The magnetization curve of the spin-(½, 1, 1) Heisenberg bond-alternating diamond chain

Each cell n ∈ ℤ has spins aₙ, bₙ and cₙ of lengths ½, 1 and 1 (ħ = 1), and

H = H₀ − h Sᶻ_total, with H₀ = Σₙ [aₙ·bₙ + aₙ·cₙ + 0.25 (bₙ·aₙ₊₁ + cₙ·aₙ₊₁) − bₙ·cₙ].

Bound M, the ground state's Sᶻ per cell, for h ≥ 0.

Bounds on energies, M and h are rounded outwards (lower ones down, upper ones up). Widths come from the printed bounds.

Let e(h) be the ground-state energy per cell. At h = 2.5, the translates of

K = a₁·b₁ + a₁·c₁ + 0.25 b₁·a₂ + 0.25 c₁·a₂ − b₁·c₁ − 2 aᶻ₁ − 0.5 aᶻ₂ − 2.5 bᶻ₁ − 2.5 cᶻ₁

add up to H. The lowest sectors of K begin at −3.702 for total Sᶻ = 0 (10 states), −6.424 for 1 (8), −(81 + √497)/16 ≈ −6.456 for 2 (4) and −6 for 3 (1). So e(2.5) ≥ −6.456.

Below, L ≤ e comes in the same way from clusters of up to seven spins, with the best added operator that cancels between translates. These are separate certificates, which are not printed, and L(2.5) = −6.42234 improves on the bound from K. A matrix-product state with ⟨H₀⟩ ≤ ε and magnetization m (both rounded safely) gives e ≤ U = ε − hm, rounded up. Reversing all spins shows that M ≥ 0 for h > 0. A ground state at h is a trial state at h′, so (h′ − h)M ≤ U(h) − L(h′), and the best h′ on each side gives the last column. A cluster certificate proves M = 2.5 for h > 3.126.

h | ε | m | U | L | proved M
0 | −2.6719 | 1.5 | −2.6719 | −2.6745 | within ±1.51
0.25 | −2.67198 | 1.5 | −3.04698 | −3.04761 | 1.489 to 1.501
0.5 | −2.67198 | 1.5 | −3.42198 | −3.42245 | 1.4974 to 1.5002
0.75 | −2.67198 | 1.5 | −3.79698 | −3.79741 | 1.4987 to 1.5003
1 | −2.67198 | 1.5 | −4.17198 | −4.17239 | 1.4991 to 1.5003
1.25 | −2.67198 | 1.5 | −4.54698 | −4.54738 | 1.49937 to 1.50029
1.5 | −2.67198 | 1.5 | −4.92198 | −4.92236 | 1.49953 to 1.50036
1.75 | −2.67198 | 1.5 | −5.29698 | −5.29736 | 1.49962 to 1.50048
2 | −2.67198 | 1.5 | −5.67198 | −5.67235 | 1.4996 to 1.5008
2.25 | −2.67198 | 1.5 | −6.04698 | −6.04735 | 1.4997 to 1.5015
2.5 | −2.67198 | 1.5 | −6.42198 | −6.42234 | 1.499 to 1.562
2.75 | −2.1081 | 1.7073 | −6.8031 | −6.8123 | 1.52 to 1.97
3 | −0.958 | 2.1081 | −7.2823 | −7.295 | 1.88 to 2.38
3.25 | 0.25 | 2.5 | −7.875 | −7.875 | 2.5

The trial energy −2.67198 − 1.5h exceeds L(0.25) by at most 0.00063 and L(2.5) by at most 0.00036, so 1.5 − 0.00063/(h − 0.25) ≤ M ≤ 1.5 + 0.00036/(2.5 − h) in between. For 0.625 ≤ h ≤ 1.875, this keeps M within 1.4983 to 1.5006, where 3/2 is 3/5 of saturation. The trial state at h = 0.25 has, averaged over n, ⟨aᶻₙ⟩ = −0.351, ⟨bᶻₙ⟩ = 0.926, ⟨cᶻₙ⟩ = 0.926, ⟨aₙ·bₙ⟩ = −0.733, ⟨aₙ·cₙ⟩ = −0.733, ⟨bₙ·aₙ₊₁⟩ = −0.411, ⟨cₙ·aₙ₊₁⟩ = −0.411 and ⟨bₙ·cₙ⟩ = 1.000.

At h = 1.25, the rows 0.5 and 2.5 give (−3.42245 + 4.54698)/0.75 ≤ M ≤ (−4.54698 + 6.42234)/1.25. That interval depends on the cluster (a run of sites in the order a₁, b₁, c₁, a₂, …) as follows. The row a₁…a₂ beats the −6.456 of K on the same cluster, because K has only simple weights and no other added operator.

best of up to three clusters of each length, by the sum of both L | L(0.5) | L(2.5) | M(1.25) | width, as a part of saturation | time
a₁…a₂ | −3.52 | −6.4286 | 1.36 to 1.51 | 6.0% | 0.1 s
c₁…a₃ | −3.453 | −6.4284 | 1.458 to 1.506 | 1.9% | 0.3 s
a₁…c₂ | −3.4275 | −6.4275 | 1.492 to 1.505 | 0.52% | 0.6 s
first table (up to 7 spins) | −3.42245 | −6.42234 | 1.49937 to 1.50029 | 0.037% | 2 s

The rounded table can't prove an exactly flat plateau, but it limits how wide one can be. A state of magnetization M has ⟨H₀⟩ ≥ L + hM for every row of the first table. To be a ground state it must lie at or below every trial energy, which is possible only between the fields listed here for chosen values of M.

M | ⟨H₀⟩ ≥ | lowest h | highest h
1/2 | −2.6745 | 0 | (−2.67198 + 2.6745)/(1.5 − 0.5) ≤ 0.01
3/2 | −2.67234 | 0 | (−2.1081 + 2.67234)/(1.7073 − 1.5) ≤ 2.73